Casimir bounds for Fe₁₀ as a 10-site fragment of the honeycomb lattice

All 10 sites are Fe³⁺ (s = 5/2). H = Σ J Sᵢ·Sⱼ over 10 bonds (model values, cm⁻¹):
J = 30 on 1–2, 2–6, 4–8, 5–6, 6–9, 7–10
J = 10 on 2–3, 3–7, 7–8, 9–10
Bound E₀, the lowest of its 6.0×10⁷ energies, by splitting H into solvable pieces.

Bounds are rounded outwards (lower ones down, upper ones up). Gaps, the slack and its shares come from the printed numbers.

If H is a sum of pieces, E₀ is at least the sum of their lowest eigenvalues. S(A) sums the spins on the sites A, so S(A)² = Σ s(s+1) + 2Σ Sᵢ·Sⱼ. Two such spins of sizes a and b, coupled to c (written a ⊗ b → c), have S(A)·S(B) = [c(c+1) − a(a+1) − b(b+1)]/2.

Minimizing each bond, E₀ ≥ −6×30×(5/2)×(5/2 + 1) − 4×10×(5/2)×(5/2 + 1) = −1925. That would need S₂·S(1,3,6) = −3×8.75 = −26.25, below its minimum −21.25.

A star is a site with some of its neighbours. A linear program shares the couplings among stars:
  30 S₆·S(2,5,9) ≥ −30×(5/2)×(15/2 + 1) = −637.5
  10 S₇·S(3,8,10) ≥ −10×(5/2)×(15/2 + 1) = −212.5
  10 S₂·S(1,3) ≥ −10×(5/2)×(5 + 1) = −150
  10 S₁₀·S(7,9) ≥ −10×(5/2)×(5 + 1) = −150
  20 S₁·S₂ ≥ −20×(5/2)×(5/2 + 1) = −175
  30 S₄·S₈ ≥ −30×(5/2)×(5/2 + 1) = −262.5
  10 S₇·S₁₀ ≥ −10×(5/2)×(5/2 + 1) = −87.5
Pairs in several pieces get their full J: 20 + 10 = 30 on 1–2; 3×10 = 30 on 7–10. So E₀ ≥ −637.5 − 212.5 − 150 − 150 − 175 − 262.5 − 87.5 = −1675.

Any state's mean energy bounds E₀ from above. A collinear state with 2, 4, 5, 7, 9 down satisfies every bond and gives −6×187.5 − 4×62.5 = −1375. In a coupled state Sᵢ acts as gᵢS(A) (projection theorem), with g = 1 at first. Joining A to B adds the energy K times the product S(A)·S(B), where K = Σ J gᵢgⱼ over the bonds between them:
  Align S(1,6) to 5: g = 1/2.
  Align S(2,5,9) to 15/2: g = 1/3.
  Align S(3,8) to 5: g = 1/2.
  S(1,6) with S(2,5,9), 5 ⊗ 15/2 → 5/2: product (8.75 − 30 − 63.75)/2 = −42.5, K = 4×30×(1/3)×(1/2) = 20, energy −850; g scales by (30 − 42.5)/8.75 = −10/7 and 17/7.
  S(3,8) with S₄, 5 ⊗ 5/2 → 5/2: product (8.75 − 30 − 8.75)/2 = −15, K = 30×(1/2) = 15, energy −225; g scales by (30 − 15)/8.75 = 12/7 and −5/7.
  S(1,2,5,6,9) with S₇, 5/2 ⊗ 5/2 → 5: product (30 − 8.75 − 8.75)/2 = 6.25, K = 0, energy 0; g scales by 1/2 and 1/2.
  S(3,4,8) with S₁₀, 5/2 ⊗ 5/2 → 5: product (30 − 8.75 − 8.75)/2 = 6.25, K = 0, energy 0; g scales by 1/2 and 1/2.
  S(1,2,5,6,7,9) with S(3,4,8,10), 5 ⊗ 5 → 0: product (0 − 30 − 30)/2 = −30, K = 10×(17/42)×(3/7) + 2×10×(3/7)×(1/2) + 30×(1/2)×(1/2) + 10×(17/42)×(1/2) = 2285/147, energy −22850/49.
So E₀ ≤ −850 − 225 − 22850/49 = −75525/49, with S = 0.

method | certified E₀ | relative gap to −1592.1
10 bonds | ≥ −1925.0 | 21%
+ 16 stars | ≥ −1675.0 | 5.2%
+ mixtures of S(A)², S(B)², S(A)·S(B) (2 s) | ≥ −1675.0 | 5.2%
SDP, ⟨O†O⟩ ≥ 0 for O linear in the spins (45 moments, <0.1 s) | ≥ −1925.1 | 21%
SDP, O quadratic (1080 moments, 0.8 s) | ≥ −1595.0 | 0.18%
collinear | ≤ −1375.0 | 14%
coupled | ≤ −1541.3 | 3.2%
matrix-product state (80 multiplets kept, S = 0, 1 s) | ≤ −1592.1 | 0

Uncertified ⟨Sᵢ·Sⱼ⟩ in the matrix-product state (coupled state in brackets): −7.70 (−7.08) on 1–2, −6.40 (−5.20) on 2–3, −6.59 (−7.08) on 2–6, −6.64 (−6.43) on 3–7, −8.34 (−7.50) on 4–8, −7.31 (−7.08) on 5–6, −7.09 (−7.08) on 6–9, −5.34 (−6.43) on 7–8, −7.74 (−7.50) on 7–10, −6.52 (−6.07) on 9–10. The last split's slack, −1592.1 + 1675 = 82.9, divides among its pieces by how far their means in that state (from unrounded correlations) exceed their minima:
piece | mean | minimum | share
20 S₁·S₂ | −154 | −175 | 25%
10 S₇·S(3,8,10) | −197.2 | −212.5 | 18%
30 S₄·S₈ | −250 | −262.5 | 15%
10 S₇·S₁₀ | −77.4 | −87.5 | 12%
10 S₂·S(1,3) | −141.0 | −150 | 11%
30 S₆·S(2,5,9) | −629.8 | −637.5 | 9%
10 S₁₀·S(7,9) | −142.6 | −150 | 9%
Rounding makes the shares total 99%.